Second-order perturbation theory made rigorous: a lower bound on the ¹S energy of Ba⁴⁶⁺

In Ba⁴⁶⁺, N = 10 electrons move around a fixed nucleus of charge Z = 56. In atomic units their nonrelativistic Hamiltonian is H = Σ h_i + Σ 1/r_ij, with h = −½∇² − Z/r and the second sum over the 45 pairs. We bound E, the lowest energy with total spin S = 0, orbital angular momentum L = 0 and even parity, in the continuum and not just in a basis set. H conserves those and the z components of S and L, so we fix them all. States and levels of H always mean those of this sector. Working is shown rounded, but the final bounds have been verified in interval arithmetic from the exact integrals. Bounds on E are rounded outwards, and the windows between them come from the printed numbers. Some other working uses unrounded values, so its last digits may not match, and a number printed as zero may only be small.

Shells and pairs
The levels of h are −Z²/2n², which is −1568 for the K shell (1s) and −392 for the L shell (2s and 2p). Call everything orthogonal to them external, or X. There h ≥ −Z²/18 = −174.2. The lowest occupation of the shells is K²L⁸, with a one-electron energy of −2Z² = −6272. Its only ¹S term comes from the configuration 1s² 2s² 2p⁶. Call it Φ. Here are the hydrogenic pair states ψ, with the mean number of pairs that Φ has in each. The last column is the squared norm of the part of ψ/r₁₂ in which both electrons are external.
pair | number | ⟨r₁₂⟩ | ⟨1/r₁₂⟩ | both external
1s² ¹S | 1 | 0.03906 | 35.00 | 601
1s2s ¹S | 1 | 0.1102 | 12.98 | 114
1s2s ³S | 3 | 0.1118 | 10.52 | 3.10
1s2p ¹P° | 3 | 0.09122 | 14.55 | 59.2
1s2p ³P° | 9 | 0.09610 | 12.64 | 13.7
2s² ¹S | 1 | 0.1512 | 8.422 | 26.5
2s2p ¹P° | 3 | 0.1201 | 10.72 | 40.2
2s2p ³P° | 9 | 0.1590 | 7.438 | 4.99
2p² ¹S | 1 | 0.1220 | 12.14 | 103
2p² ³P | 9 | 0.1289 | 9.188 | 11.3
2p² ¹D | 5 | 0.1261 | 10.37 | 40.3
The pairs 2s² ¹S and 2p² ¹S have the same symmetry. The element between them is 0.03371 for r₁₂.

The upper bound
Summed over the pairs, the repulsion is 35.00 + 12.98 + 3·10.52 + 3·14.55 + 9·12.64 + 8.422 + 3·10.72 + 9·7.438 + 12.14 + 9·9.188 + 5·10.37 = 491.2, so the hydrogenic state has the energy −5780.8. With Z − q in place of Z in its orbitals, it has −2(Z² − q²) + 8.771(Z − q). That is least at q = 2.19, and gives E ≤ −5790.4. Hydrogenic orbitals with the separate charges 55.6 for 1s, 53.7 for 2s and 52 for 2p, made orthogonal in order of n, give E ≤ −5795.1.

Floors under the other states
Bazley's inequality says that 1/r₁₂ ≥ Π(Π r₁₂ Π)⁻¹Π for any projector Π on pair states. For each pair we may choose Π according to where the other electrons are, since that commutes with everything that acts on the pair. Take Π to project on the KK, KL or LL pair states, whichever makes the number of K electrons 2. The resulting Hamiltonian conserves the occupation of the shells. With two K electrons, each pair within the K and L shells keeps a repulsion of 1/⟨r₁₂⟩. The exception is 2s² ¹S with 2p² ¹S, whose 2 × 2 matrix has to be inverted. That gives them 7.050 and 8.735, with −1.948 between them. All other pairs keep nothing.

In K²L⁷X, the K and L electrons must have spin 1/2. Of such terms, 1s² 2s² 2p⁵ ²P° keeps the least repulsion, 25.60 + 9.075 + 3·8.943 + (5/2)·10.96 + (15/2)·10.41 + 7.050 + (5/2)·8.325 + (15/2)·6.288 + (2/3)·8.735 + 6·7.758 + (10/3)·7.927 = 320.8. In the same way, each other occupation that occurs in the sector has a floor under its energy.
occupation | one-electron energy ≥ | lowest term | repulsion kept | floor
K²L⁷X | −6054.2 | 1s² 2s² 2p⁵ ²P° | 320.8 | −5733.4
K²L⁶X² | −5836.4 | 1s² 2s² 2p⁴ ³P | 254.4 | −5582.0
KL⁸X | −4878.2 | – | 0 | −4878.2
KL⁷X² | −4660.4 | – | 0 | −4660.4
L⁸X² | −3484.4 | – | 0 | −3484.4
Of the remaining occupations that symmetry doesn't rule out, K²L⁵X³ has the lowest floor, −5422.8.
Φ itself keeps a repulsion of 394.9, for an energy of −5877.1. So far, then, E ≥ −5877.2.

Treating Φ exactly
We needn't give up any repulsion in Φ. Let μ = ⟨Φ|H|Φ⟩ = −5780.8, and let R = (H − μ)Φ be the residual. Divide the states orthogonal to Φ into parts, such that H is at least the operator that equals μ + g_c on part c, and let w_c be the squared norm of R in that part. For a state aΦ + Σ χ_c, completing the square in each χ_c gives
⟨H − μ + x⟩ ≥ x|a|² + Σ [2 Re(a⟨χ_c|R⟩) + (x + g_c)|χ_c|²] ≥ [x − Σ w_c/(x + g_c)]|a|².
So E ≥ μ − x whenever every x + g_c is positive and x ≥ Σ w_c/(x + g_c). This is the Feshbach–Schur, or Löwdin, bound. Each gap g_c is a floor less μ.

Since Φ is an eigenstate of Σ h_i, R is just the part of (Σ 1/r_ij)Φ that is orthogonal to Φ. Its weight in K²L⁶X² is 26.5 + 3·40.2 + 9·4.99 + 103 + 9·11.3 + 5·40.3 = 598. Its weight in K²L⁷X can be estimated from the spherical mean Y(r) of the potential that an outer electron feels from the others. The external part of Y times its orbital has a squared norm of ⟨Y²⟩ less the part within K and L, which is 8394 − 7643 = 751 for 2s and 9980 − 9256 = 724 for 2p. That adds up to 5845 over the outer electrons, and with exchange and the other moves it is 5043. Its whole squared norm is the variance σ² = 7026, and the lowest gap is g = 47.4. Temple's inequality would give x = σ²/g = 148. Our inequality with a single part needs x(x + 47.4) = 7026, or x = 63.4. But not all of R lies at the lowest floor. With one part for each occupation, x = 53.4:
part | weight w | gap g | w/(x + g)
K²L⁷X | 5043 | 47.4 | 50.0
K²L⁶X² | 598 | 198.8 | 2.4
KL⁸X | 359 | 902.6 | 0.4
KL⁷X² | 425 | 1120 | 0.4
L⁸X² | 601 | 2296 | 0.3

Step 1
We can divide a part further by the hydrogenic shell n of its external electrons, counting the continuum as n = ∞. Beyond shell n, each has h ≥ −Z²/2(n + 1)². At each step we try separating the next shell wherever we can, as far as n = 4 for one external electron and n = 3 for two.

Fixing the angular momentum l of a lone external electron fixes the parity of the others and limits their L, which can rule out their lowest term. In each part of K²L⁷X that isn't yet divided by l, we try separating l = 0, the only l with any weight that would raise the floor.

The Hamiltonian H′ behind the floors discards D = H − H′ ≥ 0, whose mean in Φ is Δ = 491.2 − 394.9 = 96.3. With P = |Φ⟩⟨Φ|, our bound amounts to dropping (1 − P)D(1 − P). If we drop (1 − τP)D(1 − τP) instead, R is multiplied by τ, and Φ loses (1 − τ)²Δ. Writing s = Σ w_c/(x + g_c), the condition becomes x ≥ (1 − τ)²Δ + τ²s, which at the best τ is x ≥ sΔ/(s + Δ).

Of the six divisions that we try, we list the best two.
try | x falls by
separate n = 3 in K²L⁷X | 10.1
separate l = 0 in K²L⁷X | 0.6
use the discarded repulsion | 15.5
So we use the discarded repulsion. Then x = 38.0, with s = 62.6.

Step 2
Of the six divisions that we try, we list the best three.
try | x falls by
separate n = 3 in K²L⁷X | 6.0
separate l = 0 in K²L⁷X | 0.3
separate n = 3 in K²L⁶X² | 0.2
So we separate n = 3 in K²L⁷X. Then x = 32.0, with:
part | weight w | gap g | w/(x + g)
K²L⁷X with n = 3 for X | 1911 | 47.4 | 24.1
K²L⁷X with n ≥ 4 for X | 3133 | 123.6 | 20.1

Step 3
The floors don't need any repulsion in Φ. So where Π would put a pair's electron back in the L shell to make K²L⁸, we can instead project on pairs with that electron in shell n = 3. The largest eigenvalue of r₁₂ is under 13.62/Z with a K partner and 16.81/Z with an L partner, so that shell's floor in K²L⁷X rises by 56(2/13.62 + 7/16.81) = 31.5. But Φ then keeps only its KK repulsion, so Δ grows to 465.6.

Of the seven divisions that we try, we list the best three.
try | x falls by
separate l = 0 in K²L⁷X with n = 3 for X | 0.2
separate n = 4 in K²L⁷X | 1.2
separate n = 3 in K²L⁶X² | 0.3
let the n = 3 electron of K²L⁷X feel the repulsion | −4.6
So we separate n = 4 in K²L⁷X. Then x = 30.8, with:
part | weight w | gap g | w/(x + g)
K²L⁷X with n = 4 for X | 518 | 123.6 | 3.4
K²L⁷X with n ≥ 5 for X | 2614 | 158.9 | 13.8

Step 4
Of the seven divisions that we try, we list the best three.
try | x falls by
separate l = 0 in K²L⁷X with n = 3 for X | 0.2
separate l = 0 in K²L⁷X with n ≥ 5 for X | 0.1
separate n = 3 in K²L⁶X² | 0.3
let the n = 3 electron of K²L⁷X feel the repulsion | −3.7
We keep a try only if it lowers x by at least 1.2%, before rounding. Here none does, so we stop.

The proof
Take x = 30.8. The lowest gap of any state is 47.4, so every x + g_c is positive, and Σ w_c/(x + g_c) = 1910.8/78.184 + 518.45/154.41 + 2614.1/189.69 + 598.16/229.64 + 358.88/933.41 + 424.68/1151.2 + 600.81/2327.2 = 45.19. With Δ = 96.31, that makes sΔ/(s + Δ) = 30.76 ≤ x. So E ≥ μ − 30.8, with μ ≥ −5780.9.

Result
−5811.7 ≤ E ≤ −5795.1. The window of 16.6 is 3.4% of the hydrogenic state's repulsion, where Bazley's inequality alone left 82.1.